Two-electron density-matrix bounds for singlet TiF₂, (6e, 8o)

The model geometry, chosen for the singlet, is C2v, with these bond lengths in Å: each Ti–F 1.76. Angle: F1–Ti–F2 125°. H is the Coulomb Hamiltonian of 6 electrons in the 8 natural orbitals of a ¹A₁ CASSCF/cc-pVDZ solution, with 17 inner orbitals (8 a₁, 1 a₂, 3 b₁, 5 b₂) kept full. This finite model is defined by its integrals in double precision, and its lower bounds say nothing about the continuum.

Orbitals (C2v labels; main atomic weights; outer means beyond the valence shells):
1 (a₁): σ(Ti–F); F 2p 81%, F 2s 10%
2 (b₂): σ(Ti–F); F 2p 79%, Ti 3d 11%
3 (a₁): on Ti; Ti 3d 59%, Ti 4s 34%
4 (a₁): on Ti; Ti 3d 55%, Ti 4s 33%, non-valence 11%
5 (b₁): outer Ti p
6 (b₂), 7 (a₁): partly outer
8 (a₂): outer F d

The determinant Φ with occupations |22200000⟩ lies at −1047.3679 hartree. E is H's lowest singlet eigenvalue, in millihartree (mEh) from there, and −E will be called the correlation energy. How closely does each positivity condition bound E, and what does it forbid?

Energy bounds are rounded outwards (lower ones down, upper ones up). The gaps and percentages that follow come from the printed numbers, and are rounded down where marked ≥.

⟨H⟩ is linear in the one- and two-electron density matrices (the moments), so its minimum under conditions that every state obeys is a lower bound, here certified in interval arithmetic. The minimizing moments are called the optimum. With annihilators a, occupations n = a†a and their total N, ⟨B†B⟩ ≥ 0 for any linear combination B of monomials aa (D), a†a† (Q) or a†a (G). For aaa (T1) or a†aa (T2), the three-electron terms cancel in ⟨B†B + BB†⟩ ≥ 0. The moments are spin-invariant, and obey the sum rules ⟨X(N − 6)⟩ = ⟨XS_z⟩ = 0 for X = 1 or a†a. So the 6 electrons form 6 singlet and 9 triplet pairs, and the 10 holes 15 and 30. The 337 distinct moments fill blocks of these sizes.
operators | A₁ | A₂ | B₁ | B₂
D, Q, spin 0 | 15 | 6 | 6 | 9
D, Q, spin 1 | 7 | 6 | 6 | 9
G, spin 0 | 22 | 12 | 12 | 18
G, spin 1 | 22 | 12 | 12 | 18
T1, spin 1/2 | 48 | 37 | 37 | 46
T1, spin 3/2 | 10 | 15 | 15 | 16
T2, spin 1/2 | 148 | 112 | 112 | 140
T2, spin 3/2 | 58 | 52 | 52 | 62

H couples Φ by V = 78 mEh to a function with occupations |22020000⟩ that lies Δ = 68 above it, so those two alone reach about Δ/2 − √(V² + Δ²/4) = −51. Full CI (326 ¹A₁ functions) gives a state Ψ with the leading weights |22200000⟩ 0.710, |22020000⟩ 0.271, |22002000⟩ 0.0060, |11200110⟩ 0.0041, |11020110⟩ 0.0016, |20200200⟩ 0.0012 and occupations 1.988, 1.987, 1.439, 0.550, 0.012, 0.012, 0.012, 0.000. Ψ proves E ≤ −88.4767 and is numerically exact, so a lower bound's gap to that is its own slack. Among cheaper upper bounds, CISD (43 functions) gives −79.8, CISDT (126 functions) gives −80.1 and CISDTQ (249 functions) gives −88.419.

In the ladder, Pauli caps each spin orbital at one electron. An eigenvalue is the least value of a condition's mean square over B with coefficients of norm 1, and the last column has those below −10⁻⁵ of the next two conditions, at each optimum.
conditions | E ≥ | gap | gap over −E | seconds | eigenvalues
D | −3947 | 3858.5233 | 4361% | 0.04 | Q −2.0, G −6.0
D+Pauli | −1817 | 1728.5233 | 1954% | 0.04 | Q −1.0, G −1.7
DQ | −135.9 | 47.4233 | 54% | 0.05 | G −0.25, T1 −0.087
DG | −90.472 | 1.9953 | 2.3% | 0.08 | Q −0.023, T1 −0.026
DQG | −90.234 | 1.7573 | 2.0% | 0.1 | T1 −0.0043, T2 −0.011
DQG+T1 | −89.629 | 1.1523 | 1.3% | 0.2 | T2 −0.0067
DQG+T2 | −88.4929 | 0.0162 | 0.018% | 1.2 | –
DQG+T1+T2 | −88.4923 | 0.0156 | 0.018% | 1.3 | –

D alone lets orbital 2 [σ(Ti–F)] hold 2.91 electrons, and Pauli closes 55% of the D gap.

The D+Pauli optimum violates Q, for example on orbitals 1, 2 [σ(Ti–F)]. Take B₁ = a†₂↑a†₂↓ and B₂ = a†₁↑a†₁↓.
rounded mean of | Ψ | D+Pauli
B₁†B₁ = (1−n₂↑)(1−n₂↓) = 1 − n₂↑ − n₂↓ + n₂↑n₂↓ | 0.003 | 0.108
B₂†B₂ = (1−n₁↑)(1−n₁↓) = 1 − n₁↑ − n₁↓ + n₁↑n₁↓ | 0.003 | 0.098
B₁†B₂ = a₂↓a₂↑a†₁↑a†₁↓ = a†₁↑a†₁↓a₂↓a₂↑ | 0.003 | −1.014
In the last column the cross term's size exceeds the Cauchy–Schwarz limit √(0.108×0.098) = 0.103. For B = B₁ + B₂, ⟨B†B⟩ = 0.108 + 0.098 − 2×1.014 = −1.822, against 0.012 in Ψ. In all, Q closes 97% of the D+Pauli gap. Imposing this 2×2 block alone gives E ≥ −1444, or 22% of the gain from Q. All of Q on these 2 orbitals gives E ≥ −945, or 52% of that gain.

The DQ optimum violates G, for example on orbitals 2 [σ(Ti–F)], 3, 4 [on Ti] and 6 [partly outer]. Take B₁ = a†₄↑a₃↑, B₂ = a†₃↓a₄↓ and B₃ = a†₂↑a₆↑.
rounded mean of | Ψ | DQ
B₁†B₁ = n₃↑(1−n₄↑) = n₃↑ − n₃↑n₄↑ | 0.719 | 0.715
B₂†B₂ = (1−n₃↓)n₄↓ = n₄↓ − n₃↓n₄↓ | 0.275 | 0.274
B₃†B₃ = (1−n₂↑)n₆↑ = n₆↑ − n₂↑n₆↑ | 0.003 | 0.011
B₁†B₂ = a†₃↑a₄↑a†₃↓a₄↓ = a†₃↑a†₃↓a₄↓a₄↑ | −0.444 | −0.442
B₁†B₃ = a†₃↑a₄↑a†₂↑a₆↑ = −a†₂↑a†₃↑a₆↑a₄↑ | 0.002 | 0.072
B₂†B₃ = a†₄↓a₃↓a†₂↑a₆↑ = −a†₂↑a†₄↓a₆↑a₃↓ | −0.002 | 0.025
For B = B₁ + 2B₂ − 2B₃, the last column gives ⟨B†B⟩ = 0.715 + 4×0.274 + 4×0.011 − 4×0.442 − 4×0.072 − 8×0.025 = −0.401, against 0.063 in Ψ. In all, G closes 96% of the DQ gap. Imposing this 3×3 block alone gives E ≥ −129.9, or 13% of the gain from G. All of G on these 4 orbitals gives E ≥ −124.9, or 24% of that gain.

The DG optimum violates Q, for example on orbitals 1 [σ(Ti–F)] and 3, 4 [on Ti]. Take B₁ = a†₄↑a†₄↓, B₂ = a†₃↑a†₃↓ and B₃ = a†₁↑a†₁↓.
rounded mean of | Ψ | DG
B₁†B₁ = (1−n₄↑)(1−n₄↓) = 1 − n₄↑ − n₄↓ + n₄↑n₄↓ | 0.725 | 0.727
B₂†B₂ = (1−n₃↑)(1−n₃↓) = 1 − n₃↑ − n₃↓ + n₃↑n₃↓ | 0.281 | 0.278
B₃†B₃ = (1−n₁↑)(1−n₁↓) = 1 − n₁↑ − n₁↓ + n₁↑n₁↓ | 0.003 | 0.005
B₁†B₂ = a₄↓a₄↑a†₃↑a†₃↓ = a†₃↑a†₃↓a₄↓a₄↑ | −0.444 | −0.442
B₁†B₃ = a₄↓a₄↑a†₁↑a†₁↓ = a†₁↑a†₁↓a₄↓a₄↑ | −0.001 | −0.016
B₂†B₃ = a₃↓a₃↑a†₁↑a†₁↓ = a†₁↑a†₁↓a₃↓a₃↑ | 0.001 | −0.012
For B = B₁ + 2B₂ + 2B₃, the last column gives ⟨B†B⟩ = 0.727 + 4×0.278 + 4×0.005 − 4×0.442 − 4×0.016 − 8×0.012 = −0.069, against 0.089 in Ψ. In all, Q closes 12% of the DG gap. Imposing this 3×3 block alone gives E ≥ −90.443, or 12% of the gain from Q. All of Q on these 3 orbitals gives E ≥ −90.399, or 31% of that gain.

The DQG optimum violates T1, for example on orbitals 1 [σ(Ti–F)], 3 [on Ti] and 5 [outer Ti p]. Take B₁ = a₃↓a₃↑a₁↑ and B₂ = a₅↓a₅↑a₁↑ (braces are anticommutators).
rounded mean of | Ψ | DQG
{B₁†, B₁} = n₁↑n₃↑n₃↓ + (1−n₁↑)(1−n₃↑)(1−n₃↓) = 1 − n₁↑ − n₃↑ − n₃↓ + n₁↑n₃↑ + n₁↑n₃↓ + n₃↑n₃↓ | 0.717 | 0.725
{B₂†, B₂} = n₁↑n₅↑n₅↓ + (1−n₁↑)(1−n₅↑)(1−n₅↓) | 0.012 | 0.004
{B₁†, B₂} = [n₁↑ + (1−n₁↑)]a†₃↑a†₃↓a₅↓a₅↑ = a†₃↑a†₃↓a₅↓a₅↑ | −0.066 | −0.071
In the last column the cross term's size exceeds the Cauchy–Schwarz limit √(0.725×0.004) = 0.054. For B = B₁ + 8B₂, ⟨B†B + BB†⟩ = 0.725 + 64×0.004 − 16×0.071 = −0.155, against 0.429 in Ψ. In all, T1 closes 34% of the DQG gap. Imposing this 2×2 block alone gives E ≥ −90.203, or 5.1% of the gain from T1. All of T1 on these 3 orbitals gives E ≥ −90.202, or 5.3% of that gain.

The DQG optimum violates T2, for example on orbitals 3 [on Ti], 5 [outer Ti p] and 6 [partly outer]. Take B₁ = a†₃↑a₆↑a₅↑ and B₂ = a†₅↓a₆↑a₃↓.
rounded mean of | Ψ | DQG
{B₁†, B₁} = (1−n₃↑)n₅↑n₆↑ + n₃↑(1−n₅↑)(1−n₆↑) = n₃↑ − n₃↑n₅↑ − n₃↑n₆↑ + n₅↑n₆↑ | 0.715 | 0.726
{B₂†, B₂} = n₃↓(1−n₅↓)n₆↑ + (1−n₃↓)n₅↓(1−n₆↑) | 0.010 | 0.002
{B₁†, B₂} = [n₆↑ + (1−n₆↑)]a†₅↑a†₅↓a₃↓a₃↑ = a†₅↑a†₅↓a₃↓a₃↑ | −0.066 | −0.071
In the last column the cross term's size exceeds the Cauchy–Schwarz limit √(0.726×0.002) = 0.038. For B = B₁ + 7B₂, ⟨B†B + BB†⟩ = 0.726 + 49×0.002 − 14×0.071 = −0.170, against 0.281 in Ψ. In all, T2 closes 99.1% of the DQG gap. Imposing this 2×2 block alone gives E ≥ −90.146, or 5.1% of the gain from T2. All of T2 on these 3 orbitals gives E ≥ −90.016, or 13% of that gain.

The DQG+T1 optimum violates T2, for example on orbitals 4 [on Ti], 5 [outer Ti p] and 6 [partly outer]. Take B₁ = a†₄↓a₆↑a₅↓ and B₂ = a†₅↑a₆↑a₄↑.
rounded mean of | Ψ | DQG+T1
{B₁†, B₁} = (1−n₄↓)n₅↓n₆↑ + n₄↓(1−n₅↓)(1−n₆↑) = n₄↓ − n₄↓n₅↓ − n₄↓n₆↑ + n₅↓n₆↑ | 0.2731 | 0.2761
{B₂†, B₂} = n₄↑(1−n₅↑)n₆↑ + (1−n₄↑)n₅↑(1−n₆↑) | 0.0077 | 0.0041
{B₁†, B₂} = [n₆↑ + (1−n₆↑)]a†₅↑a†₅↓a₄↓a₄↑ = a†₅↑a†₅↓a₄↓a₄↑ | 0.0407 | 0.0423
In the last column the cross term's size exceeds the Cauchy–Schwarz limit √(0.2761×0.0041) = 0.0336. For B = B₁ − 5B₂, ⟨B†B + BB†⟩ = 0.2761 + 25×0.0041 − 10×0.0423 = −0.0444, against 0.0586 in Ψ. In all, T2 closes 99% of the DQG+T1 gap. Imposing this 2×2 block alone gives E ≥ −89.575, or 4.8% of the gain from T2. All of T2 on these 3 orbitals gives E ≥ −89.407, or 20% of that gain.

The optima's moments, here and above, are uncertified. In this selection, n with no arrow counts both spins, and S is an orbital's spin.
rounded mean of | Ψ | DQG+T1+T2 | DQG+T1 | DQG | DQ
n₁ | 1.988 | 1.988 | 1.988 | 1.987 | 1.977
n₂ | 1.987 | 1.987 | 1.987 | 1.987 | 1.977
n₃ | 1.439 | 1.439 | 1.440 | 1.443 | 1.430
n₄ | 0.550 | 0.549 | 0.548 | 0.544 | 0.548
n₅ | 0.012 | 0.012 | 0.013 | 0.014 | 0.022
n₆ | 0.012 | 0.012 | 0.013 | 0.013 | 0.023
n₇ | 0.012 | 0.012 | 0.012 | 0.012 | 0.022
n₈ | 0.000 | 0.000 | 0.000 | 0.000 | 0.001
a†₄↑a†₄↓a₃↓a₃↑ | −0.444 | −0.444 | −0.443 | −0.442 | −0.442
a†₅↑a†₅↓a₃↓a₃↑ | −0.066 | −0.066 | −0.069 | −0.071 | −0.126
a†₆↑a†₆↓a₂↓a₂↑ | −0.041 | −0.041 | −0.043 | −0.043 | −0.080
S₁·S₂ | −0.004 | −0.004 | −0.004 | −0.002 | −0.002
S₆·S₇ | −0.004 | −0.004 | −0.004 | −0.002 | −0.008

So −88.4923 ≤ E ≤ −88.4767. CISD provably holds at least 79.8/90.234 ≥ 88.4% of the correlation energy by DQG, and 79.8/88.4923 ≥ 90.1% by DQG+T1+T2.